Blume–Capel model on the fcc lattice, with J₁, J₂, J₃, h and D

The infinite fcc lattice consists of the integer points (x, y, z) with x + y + z even, with metric R² = x² + y² + z². Each site has a spin S = 0 or ±1, and H = Σ J SᵢSⱼ + Σ D Sᵢ² − Σ h Sᵢ, counting each pair once, with couplings labelled by symmetry class.

class | R² | example | pairs per site
1 | 2 | (0,0,0) to (1,1,0) | 6
2 | 4 | (0,0,0) to (2,0,0) | 3
3 | 6 | (0,0,0) to (2,1,1) | 12

Bound the ground-state energy per site, E₀, for (J₁, J₂, J₃, h, D) = (5, 1, −1, 49, −3), (4, 1, 1, 72, 8), (5, 3, 1, 85, 16) and (10, 7, 2, 38, 5).

With spatial averages M = ⟨S⟩, Q = ⟨S²⟩ and C = ⟨SᵢSⱼ⟩, the energy per site is E = 6J₁C₁ + 3J₂C₂ + 12J₃C₃ − hM + DQ. An inequality that holds in every state of a small cluster can be averaged over all the cluster's symmetry images. That makes it a linear constraint on these moments in any configuration, periodic or not. Below, a, b, c, … are the values on a cluster's sites, in order, and brackets give the classes of their pairs. Each step adds a constraint that the last optimum violates, and minimizes E again. The steps were picked from a wider search, with the final certificate known.

For (5, 1, −1, 49, −3), E = −49M − 3Q + 30C₁ + 3C₂ − 12C₃. Term by term, E ≥ −97 at the moments (M, Q, C₁, C₂, C₃) = (1, 1, −1, −1, 1).
On the pair a (0,0,0), b (1,1,0) [in class 1], the integer N = a+b has ⟨N⟩ = 2M and ⟨N²⟩ = 2Q + 2C₁, so (N−1)(N−2) ≥ 0 gives L₁ = 1 − 3M + Q + C₁ ≥ 0. It was −2 at the last optimum; now linear programming gives E ≥ −193/3 at (1/3, 1, −1, −1, 1).
On the sites of L₁, (a+b)(a+b−1) ≥ 0 gives L₂ = −M + Q + C₁ ≥ 0. It was −1/3; now E ≥ −115/2 at (1/2, 1, −1/2, −1, 1).
On (0,0,0), (2,0,0) [in class 2], (a+b)(a+b−1) ≥ 0 gives L₃ = −M + Q + C₂ ≥ 0. It was −1/2; now E ≥ −56 at (1/2, 1, −1/2, −1/2, 1).
On the sites of L₁, −a − b + ab ≥ −1 in all 3² states, so L₄ = 1 − 2M + C₁ ≥ 0. It was −1/2; now E ≥ −48 at (0, 1, −1, −1, 1).
On the tetrahedron a (0,−1,−1), b (2,0,0), c (1,1,0), d (1,0,1), add these lines, whose means follow the arrows:
  a − (b + c + d) → −2M
  bc + bd + cd → 3C₁
  −(ab + ac + ad) → −3C₃
Over 3⁴ states the least sum is −2, so L₅ = 2 − 2M + 3C₁ − 3C₃ ≥ 0. It was −4; now E ≥ −34 at (1, 1, 1, 0, 1).
On the sites of L₃, −a − b + ab ≥ −1 in all 3² states, so L₆ = 1 − 2M + C₂ ≥ 0. It was −1; now E ≥ −32 at (0, 1, −1, −1, −1/3).
On the regular octahedron a (1,0,−1), b (1,−1,0), c (0,0,0), d (2,0,0), e (1,1,0), f (1,0,1) [ab, ac, ad, ae, bc, bd, bf, ce, cf, de, df, ef in class 1; af, be, cd in 2], N = a+b+c+d+e+f has ⟨N⟩ = 6M and ⟨N²⟩ = 6Q + 24C₁ + 6C₂, so (N−3)(N−4) ≥ 0 gives L₇ = 2 − 7M + Q + 4C₁ + C₂ ≥ 0. It was −2; now E ≥ −94/3 at (2/3, 1, 1/3, 1/3, 5/9).
The certificate is E + 94/3 = (50/3)L₄ + 4L₅ + (8/3)L₆ + (1/3)L₇ + (10/3)(1 − Q), in which no term is negative. From above, a search of periodic cells suggests S = −1 where 3x + 5y − z ≡ 0 mod 12; otherwise S = +1 (6-site cell). Per cell SᵢSⱼ sums to 12 over 36, 6 over 18 and 40 over 72 pairs, which matches the optimum, so E₀ = −94/3.
Relative to the ordering energy (a uniformly random configuration’s energy minus this one’s), −2 + 94/3 = 88/3, the gap went 224%, 113%, 89%, 84%, 57%, 9.1%, 2.3%, 0, and dropping one constraint reopens it to 8.1% (L₄), 36% (L₅), 9.1% (L₆) or 2.3% (L₇). For general couplings the multipliers are (4h − 30J₁ − 24J₂ − 28J₃)/3 on L₄, −4J₃ on L₅, (3J₂ + h − 12J₁ − 16J₃)/3 on L₆, (12J₁ + 6J₂ + 16J₃ − h)/3 on L₇ and (12J₁ + 6J₂ + 16J₃ − h − 3D)/3 on (1 − Q). Varying J₃ alone, the proof holds for −17/16 ≤ J₃ ≤ −1/2. Below −17/16 the structure is beaten by S = +1 everywhere, with moments (1, 1, 1, 1, 1).

For (4, 1, 1, 72, 8), E = −72M + 8Q + 24C₁ + 3C₂ + 12C₃. With L₁ to L₇, E ≥ −49 at (1, 1, 1, 1, −1).
On (0,0,0), (2,1,1) [in class 3], −a − b + ab ≥ −1 in all 3² states, so L₈ = 1 − 2M + C₃ ≥ 0. It was −2; now E ≥ −29 at (1/2, 1/2, 0, 1, 0).
On the regular tetrahedron a (0,0,0), b (1,1,0), c (1,0,1), d (0,1,1) [all pairs in class 1], N = a+b+c+d has ⟨N⟩ = 4M and ⟨N²⟩ = 4Q + 12C₁, so (N−2)(N−3) ≥ 0 gives L₉ = 3 − 10M + 2Q + 6C₁ ≥ 0. It was −1; now E ≥ −57/2 at (3/4, 3/4, 1/2, 1/2, 1/2).
On a (1,0,−1), b (1,−1,0), c (0,0,0), d (2,0,0), e (0,1,1), f (2,1,1) [ab, ac, ad, bc, bd, ce, df in 1; cd, ef in 2; ae, af, be, bf, cf, de in 3], N = a+b+c+d+e+f has ⟨N⟩ = 6M and ⟨N²⟩ = 6Q + 14C₁ + 4C₂ + 12C₃, so (N−4)(N−5) ≥ 0 gives L₁₀ = 10 − 27M + 3Q + 7C₁ + 2C₂ + 6C₃ ≥ 0. It was −1/2; now E ≥ −111/4 at (3/4, 3/4, 1/2, 3/4, 1/2).
The certificate is E + 111/4 = L₁ + 5L₄ + 3L₈ + (5/4)L₉ + (3/2)L₁₀. Take S = 0 at (0,0,0); otherwise S = +1, with periods (2,0,0), (0,2,0), (0,0,2) (4-site cell). Per cell SᵢSⱼ sums to 12 over 24, 9 over 12 and 24 over 48 pairs, which matches the optimum, so E₀ = −111/4.
Relative to the ordering energy, 16/3 + 111/4 = 397/12, the gap went 64%, 3.8%, 2.3%, 0, and dropping one constraint reopens it to 0.76% (L₁), 1.5% (L₄), 0.76% (L₈), 3.8% (L₉) or 2.3% (L₁₀). As M = 3/4 − (1/2)L₁ − L₄ + (1/4)L₉, any configuration within ε of E₀ has 3/4 − (1/2)ε ≤ M ≤ 3/4 + (1/5)ε.

For (5, 3, 1, 85, 16), E = −85M + 16Q + 30C₁ + 9C₂ + 12C₃. With L₁ to L₁₀, E ≥ −111/4 at (1/2, 1/4, 1/4, 1/4, 1/12).
On (0,0,0), (a)(a−1) ≥ 0 gives L₁₁ = −M + Q ≥ 0. It was −1/4; now E ≥ −27 at (1/3, 1/3, 0, 0, −1/3).
On a (0,1,−1), b (2,1,−1), c (0,0,0), d (2,0,0), e (1,1,0), f (1,0,1), g (1,2,1) [ac, ae, bd, be, ce, cf, de, df, ef, eg in 1; ab, cd, fg in 2; ad, af, ag, bc, bf, bg, cg, dg in 3], N = a+b+c+d+e+f+g has ⟨N⟩ = 7M and ⟨N²⟩ = 7Q + 20C₁ + 6C₂ + 16C₃, so (N−4)(N−5) ≥ 0 gives L₁₂ = 20 − 63M + 7Q + 20C₁ + 6C₂ + 16C₃ ≥ 0. It was −4; now E ≥ −813/32 at (23/32, 23/32, 15/32, 7/16, 33/64).
On a (1,0,−1), b (1,−1,0), c (0,0,0), d (2,0,0), e (1,1,0), f (1,0,1), g (0,1,1) [ab, ac, ad, ae, bc, bd, bf, ce, cf, cg, de, df, ef, eg, fg in 1; af, be, cd in 2; ag, bg, dg in 3], N = a+b+c+d+e+f+g has ⟨N⟩ = 7M and ⟨N²⟩ = 7Q + 30C₁ + 6C₂ + 6C₃, so (N−4)(N−5) ≥ 0 gives L₁₃ = 20 − 63M + 7Q + 30C₁ + 6C₂ + 6C₃ ≥ 0. It was −15/32; now E ≥ −201/8 at (5/8, 5/8, 3/8, 1/4, 3/8).
The certificate is E + 201/8 = (15/8)L₆ + (3/8)L₇ + (31/4)L₁₁ + (21/40)L₁₂ + (3/5)L₁₃. Take S = 0 at (0,0,0), (1,1,0), (0,1,3); otherwise S = +1, with periods (2,2,0), (2,0,2), (0,2,2) (8-site cell). Per cell SᵢSⱼ sums to 18 over 48, 6 over 24 and 36 over 96 pairs, which matches the optimum, so E₀ = −201/8.
Relative to the ordering energy, 32/3 + 201/8 = 859/24, the gap went 7.3%, 5.2%, 0.79%, 0, and dropping one constraint reopens it to 1.9% (L₆), 0.12% (L₇), 3.7% (L₁₁), 3.6% (L₁₂) or 0.79% (L₁₃). The simpler choice of S = 0 at (0,0,0); otherwise S = +1, with periods (1,0,1), (1,2,−1), (−1,2,1) (4-site cell) has moments (3/4, 3/4, 13/24, 1/2, 13/24), so the certificate's nonzero terms are L₇ = 1/6, L₁₂ = 1/2 and L₁₃ = 1/2, and it lies (3/8)·(1/6) + (21/40)·(1/2) + (3/5)·(1/2) = 5/8 above the lower bound.

For (10, 7, 2, 38, 5), E = −38M + 5Q + 60C₁ + 21C₂ + 24C₃. With L₁ to L₁₃, E ≥ −624/7 at (−2/7, 1, −1, −1, −1).
On the sites of L₇, N = a+b+c+d+e+f has ⟨N⟩ = 6M and ⟨N²⟩ = 6Q + 24C₁ + 6C₂, so N(N−1) ≥ 0 gives L₁₄ = −M + Q + 4C₁ + C₂ ≥ 0. It was −26/7; now E ≥ −40 at (0, 1, 0, −1, −1).
On a (0,0,0), b (2,0,0), c (1,1,0), d (0,−1,1), e (2,−1,1), f (1,1,2), add:
  −(a + b + c + d + e + f) → −6M
  ac + ad + bc + be → 4C₁
  ab + cf + de → 3C₂
  ae + af + bd + bf + cd + ce + df + ef → 8C₃
Over 3⁶ states the least sum is −3, so L₁₅ = 3 − 6M + 4C₁ + 3C₂ + 8C₃ ≥ 0. It was −8; now E ≥ −56/3 at (1/3, 1, −11/48, 1/4, −5/48).
On the regular octahedron a (1,0,−1), b (1,−1,0), c (0,0,0), d (2,0,0), e (1,1,0), f (1,0,1), add:
  −(a + b + c + d + e + f) → −6M
  ab + ac + ad + ae + bc + bd + bf + ce + cf + de + df + ef → 12C₁
  af + be + cd → 3C₂
Over 3⁶ states the least sum is −3, so L₁₆ = 1 − 2M + 4C₁ + C₂ ≥ 0. It was −1/3; now E ≥ −49/3 at (1/3, 2/3, −5/36, 2/9, −5/36).
On a (1,0,−1), b (1,−1,0), c (0,0,0), d (2,0,0), e (1,1,0), f (0,−1,1), g (1,0,1), k (0,1,1) [ab, ac, ad, ae, bc, bd, bf, bg, ce, cf, cg, ck, de, dg, eg, ek, fg, gk in 1; ag, be, cd, fk in 2; af, ak, bk, df, dk, ef in 3], N = a+b+c+d+e+f+g+k has ⟨N⟩ = 8M and ⟨N²⟩ = 8Q + 36C₁ + 8C₂ + 12C₃, so (N−1)(N−2) ≥ 0 gives L₁₇ = 1 − 12M + 4Q + 18C₁ + 4C₂ + 6C₃ ≥ 0. It was −25/9; now E ≥ −129/8 at (1/8, 7/8, 0, −3/4, 0).
The certificate is E + 129/8 = (1/4)L₆ + (9/2)L₁₄ + (93/32)L₁₅ + (225/32)L₁₆ + (1/8)L₁₇. Take S = 0 at (0,0,0); S = −1 at (1,1,0), (1,0,1), (0,1,1); otherwise S = +1, with periods (2,2,0), (2,0,2), (0,2,2) (8-site cell). Per cell SᵢSⱼ sums to 0 over 48, −18 over 24 and 0 over 96 pairs, which matches the optimum, so E₀ = −129/8.
Relative to the ordering energy, 10/3 + 129/8 = 467/24, the gap went 375%, 123%, 13%, 1.1%, 0, and dropping one constraint reopens it to 26% (L₁₄), 44% (L₁₅), 4.7% (L₁₆) or 1.1% (L₁₇). Dropping just L₆ costs nothing. For general couplings the multipliers are (6J₂ + h + D − 6J₁ − 12J₃)/4 on L₆, (6J₂ − h + D)/2 on L₁₄, (18J₂ + 48J₃ − 3h − 3D)/32 on L₁₅, (48J₁ − 6J₂ − 48J₃ + h − 31D)/32 on L₁₆ and (h + D − 6J₂)/8 on L₁₇. Varying J₂ alone, the proof holds for 41/6 ≤ J₂ ≤ 43/6. Above 43/6 the structure is beaten by S = −1 where x + y − z ≡ 0 mod 4; otherwise S = +1 (2-site cell), with moments (0, 1, 0, −1, 0).

The searches whose results were kept took 1 s.